Bound states of a network with seven attractive vertices and one lead

The wires are AB, CL, EF, GH, GJ, HI, HN, LM of length 1; AD, BC, BE, EG, IK, KL, MN of length 2. A half-infinite lead starts at N. A continuous ψ has the energy ∫ψ′² + Σαψ(vertex)², with α = −1 at C, H, I, J, K, L and M; α = 0 at B, F and G; α = 2 at A, D, E and N. Count the levels λ = −κ² below the continuum, and bound them.

Bounds on λ and κ are rounded outwards (lower ones down, upper ones up), and for the supersolution κ coth κℓ is rounded down and κ/sinh κℓ up. Percentages and factors come from the printed bounds, and are rounded up.

For given vertex values, named after the vertices, the least energy is approached with ψ linear on the wires and nearly constant on the leads:

7A²/2 + 2B² + C²/2 + 5D²/2 + 4E² + F² + 5G²/2 + 2H² + I²/2 + 3L²/2 + M²/2 + 7N²/2 − 2AB − AD − BC − BE − 2CL − 2EF − EG − 2GH − 2GJ − 2HI − 2HN − IK − KL − 2LM − MN
= (5/2)(D − A/5)² + (17/5)(A − 5B/17)² + (F − E)² + (29/17)(B − 17C/58 − 17E/58)² + (41/116)(C − 17E/41 − 116L/41)² + (229/82)(E − 41G/229 − 34L/229)² + (1/2)(I − 2H − K)² − (1/2)(K + 2H + L)² + (1/2)(M − 2L − N)² + 3(N − H/3 − L/3)² + (5/3)(H − 3G/5 + 2L/5)² − (3997/1145)(L − 373G/3997)² + (7358/3997)(G − 3997J/7358)² − (3997/7358)J².

With three negative squares, there are exactly three negative levels.

Cutting every wire at its midpoint lowers all levels, and forcing ψ = 0 at a vertex's neighbours raises the lowest. Either way, each attractive vertex is left at the centre of a star, whose κ solves one equation.

vertex | cut star | pinned star
C, I, M | κ[tanh(κ/2) + tanh(κ)] = 1, κ ≤ 0.888 | unbound: Σ1/ℓ = 3/2 ≥ 1
H | κ[3 tanh(κ/2)] = 1, κ ≤ 0.84 | unbound: Σ1/ℓ = 3 ≥ 1
J | κ[tanh(κ/2)] = 1, κ ≤ 1.544 | unbound: Σ1/ℓ = 1 ≥ 1
K | κ[2 tanh(κ)] = 1, κ ≤ 0.772 | unbound: Σ1/ℓ = 1 ≥ 1
L | κ[2 tanh(κ/2) + tanh(κ)] = 1, κ ≤ 0.745 | unbound: Σ1/ℓ = 5/2 ≥ 1

So λ₁ ≥ −2.39. No pinned star binds, though the network does.

For given vertex values, the least energy plus κ²∫ψ² is a quadratic form. Its matrix Q has the diagonal α + κ×(leads) + Σκ coth κℓ and the off-diagonals −κ/sinh κℓ. At κ = 0.91, (κ coth κℓ, κ/sinh κℓ) is (1.261, 0.875) for ℓ = 1; (0.959, 0.303) for ℓ = 2. Rounded down and applied to (1, 1, 2, 1, 2, 2, 16, 8, 7, 54, 3, 2, 2, 2), Q gives

A: 4.220×1 − 0.875×1 − 0.303×1 = 3.042
B: 3.179×1 − 0.875×1 − 0.303×(2 + 2) = 1.092
C: 1.220×2 − 0.303×1 − 0.875×2 = 0.387
D: 2.959×1 − 0.303×1 = 2.656
E: 5.179×2 − 0.303×(1 + 16) − 0.875×2 = 3.457
F: 1.261×2 − 0.875×2 = 0.772
G: 3.481×16 − 0.303×2 − 0.875×(8 + 54) = 0.84
H: 2.783×8 − 0.875×(16 + 7 + 2) = 0.389
I: 1.220×7 − 0.875×8 − 0.303×3 = 0.631
J: 0.261×54 − 0.875×16 = 0.094
K: 0.918×3 − 0.303×(7 + 2) = 0.027
L: 2.481×2 − 0.875×(2 + 2) − 0.303×3 = 0.553
M: 1.220×2 − 0.875×2 − 0.303×2 = 0.084
N: 5.130×2 − 0.875×8 − 0.303×2 = 2.654

Such a positive vector with no negative row (a supersolution) makes Q positive semidefinite, so λ₁ ≥ −0.8281. In general Q has one negative pivot for each level below −κ². Take the pivots from A to N.

At κ = 0.897 they are 4.20, 2.97, 1.17, 2.92, 5.12, 1.10, 3.44, 2.54, 0.900, 0.0044, 0.632, 1.65, 0.736, 0.985, and at 0.896 the negative one is N's −0.37, so −0.8047 ≤ λ₁ ≤ −0.8028.
At κ = 0.721 they are 3.97, 2.57, 0.923, 2.77, 4.73, 0.989, 3.11, 2.23, 0.596, −0.158, 0.423, 0.920, 0.057, 0.015, and at 0.72 the negative ones are J's −0.16 and N's −0.66, so −0.5199 ≤ λ₂ ≤ −0.5184.
At κ = 0.501 they are 3.74, 2.15, 0.655, 2.60, 4.30, 0.868, 2.77, 1.91, 0.259, −0.415, −0.204, 1.29, 0.029, 0.410, and at 0.5 the negative ones are J's −0.42, K's −0.21 and N's −2.0, so −0.2511 ≤ λ₃ ≤ −0.2500.

Against those upper bounds, κ² of the deepest cut stars overstates the binding energies by at most a factor of 3.0, 53% and a factor of 3.2, and the supersolution, with κ set just above the numerical ground state's, overstates the first by at most 3.2%.